Classical Heisenberg spins on the ABC-stacked triangular lattice, with J₁, J₂ and J₃

The infinite ABC-stacked triangular lattice consists of the integer points (x, y, z) with x − y ≡ z mod 3, with metric R² = x² + xy + y² + 4z². Each site has a classical unit vector S in three dimensions, and H = Σ J Sᵢ·Sⱼ, counting each pair once, with couplings labelled by symmetry class.

class | R² | example | pairs per site
1 | 3 | (0,0,0) to (1,1,0) | 3
2 | 5 | (0,0,0) to (1,0,1) | 3
3 | 8 | (0,0,0) to (0,2,1) | 3

Bound the ground-state energy per site, E₀, for (J₁, J₂, J₃) = (10, −5, 6), (6, 2, 1), (4, 2, 1) and (6, 1, 1).

Upper bounds given as decimals are rounded up. Gaps come from the printed bounds.

The Luttinger–Tisza method relaxes |S| = 1 on every site to ⟨|S|²⟩ = 1 on average. The energy is then a quadratic form in Fourier modes, so E₀ ≥ min λ(k), where λ is Λ = ½ Σ J e^(ik·r), summed over the separations r. Here k·r = ux + vy + wz.
Λ = J₁(cos(2u−v) + cos(u+v) + cos(u−2v)) + J₂(cos(u+w) + cos(u−v−w) + cos(v−w)) + J₃(cos(2u−w) + cos(2u−2v+w) + cos(2v+w))

Symmetric points of the zone give:
k₁ = (0°, 0°, 0°): 3J₁ + 3J₂ + 3J₃
k₂ = (0°, 0°, 180°): 3J₁ − 3J₂ − 3J₃
k₃ = (−60°, 60°, 60°): J₂ − J₁ − 3J₃
k₄ = (60°, −60°, 120°): 3J₃ − J₁ − J₂

For (10, −5, 6), in terms of each class's mean C = ⟨Sᵢ·Sⱼ⟩, the energy per site is E = 30C₁ − 15C₂ + 18C₃ ≥ −63. A squared sum of the spins a, b, c, … of a cluster is never negative, and averaging it over the cluster's symmetry images constrains these means. Brackets give the classes of its pairs.
On the rectangle a (0,0,0), b (1,1,0), c (−1,1,1), d (0,2,1) [ab, cd in class 1; ac, bd in 2; ad, bc in 3], ⟨|a + b + c + d|²⟩ = 4 + 4C₁ + 4C₂ + 4C₃, so L₁ = 1 + C₁ + C₂ + C₃ ≥ 0.
On the tetrahedron a (2,−1,0), b (0,0,0), c (1,1,0), d (1,0,1) [ab, ac, bc in 1; ad, bd, cd in 2], ⟨|a + b + c − d|²⟩ = 4 + 6C₁ − 6C₂, so L₂ = 2 + 3C₁ − 3C₂ ≥ 0. So E + 33 = (15/2)L₁ + (15/2)L₂ + (21/2)(1 + C₃) ≥ 0.
In floating point, λ = 33, 27, −33, 13 at the symmetric points. The least found is −33, at k₃.
Collinear spins at azimuth k·r on the site at r, with k = (−60°, 60°, 60°), all at polar angle 90° (as whenever none is given), have C = (−1/3, 1/3, −1) and E = −33. So E₀ = −33. Relative to the size of the upper bound, the gaps were 91% (bonds) and 0 (squares). The lower bound used only ⟨|S|²⟩ = 1, so it holds for every mode. The uniform mode has eigenvalue 33, so at magnetization M, E ≥ −33 + 66M², and a field h ≥ 132, which adds −hM, saturates the spins.

For (6, 2, 1), E = 18C₁ + 6C₂ + 3C₃ ≥ −27.
On (2,−1,0), (0,0,0), (1,1,0) [all pairs in class 1], ⟨|a + b + c|²⟩ = 3 + 6C₁, so L₃ = 1 + 2C₁ ≥ 0.
On the octahedron a (0,0,0), b (1,1,0), c (−1,2,0), d (1,0,1), e (−1,1,1), f (0,2,1) [ab, ac, bc, de, df, ef in 1; ad, ae, bd, bf, ce, cf in 2; af, be, cd in 3], ⟨|a + b + c + d + e + f|²⟩ = 6 + 12C₁ + 12C₂ + 6C₃, so L₄ = 1 + 2C₁ + 2C₂ + C₃ ≥ 0. So E + 9 = 6L₃ + 3L₄ ≥ 0.
Here λ = 27, 9, −7, −5 at the symmetric points. A numerical search suggests the line k = (180° + 2q, 0, −q). Along it, with t = cos q, λ = 16t⁵ + 48t⁴ − 24t³ − 72t² + 9t + 18, which is least at t = 0.8660. The least found is −9, at k = (120°, 0°, 30°).
Coplanar spins with k = (120°, 0°, 0°) have C = (−1/2, 0, 0) and E = −9. So E₀ = −9. The gaps were 200% (bonds) and 0 (squares).

For (4, 2, 1), E = 12C₁ + 6C₂ + 3C₃ ≥ −21. Better, E + 6 = 3L₃ + 3L₄ ≥ 0.
Here λ = 21, 3, −5, −3 at the symmetric points. A numerical search suggests the line k = (2q, 0, q). Along it, with t = cos q, λ = 16t⁵ + 32t⁴ − 8t³ − 16t² + t − 4, which is least at t = 1/2. The least found is −6, at k = (120°, 0°, 60°).
Coplanar spins with k = (120°, 0°, 0°) have C = (−1/2, 0, 0) and E = −6. So E₀ = −6. The gaps were 250% (bonds) and 0 (squares).

For (6, 1, 1), E = 18C₁ + 3C₂ + 3C₃ ≥ −24.
On the octahedron a (2,−1,0), b (0,0,0), c (1,1,0), d (1,−1,2), e (2,0,2), f (0,1,2) [ab, ac, bc, de, df, ef in 1; ad, ae, bd, bf, ce, cf in a further class 7′, with R² = 17; af, be, cd in a further class 8, with R² = 20], ⟨|a + b + c − d − e − f|²⟩ = 6 + 12C₁ − 12C₇′ − 6C₈, so 1 + 2C₁ − 2C₇′ − C₈ ≥ 0. On a (2,−1,0), b (0,0,0), c (1,1,0), d (1,0,1), e (1,−1,2), f (2,0,2), g (0,1,2) [ab, ac, bc, ef, eg, fg in 1; ad, bd, cd, de, df, dg in 2; ae, af, be, bg, cf, cg in 7′; ag, bf, ce in 8], ⟨|2a + 2b + 2c − d + 2e + 2f + 2g|²⟩ = 25 + 48C₁ − 24C₂ + 48C₇′ + 24C₈ ≥ 0. Adding these two with weights 24 and 1 cancels C₇′ and C₈ and leaves L₅ = 49 + 96C₁ − 24C₂ ≥ 0. So E + 73/8 = 3L₄ + (1/8)L₅ ≥ 0.
Here λ = 24, 12, −8, −4 at the symmetric points. The least found is −73/8, at k = (120°, 8.7°, 60°).
Coplanar spins with k = (120°, 8.7°, 60°) have C = (−0.48954, 0.08350, −0.18790) and E ≤ −9.1249. So −73/8 ≤ E₀ ≤ −9.1249. The gaps were 163% (bonds) and 0.0011% (squares, at the level of rounding).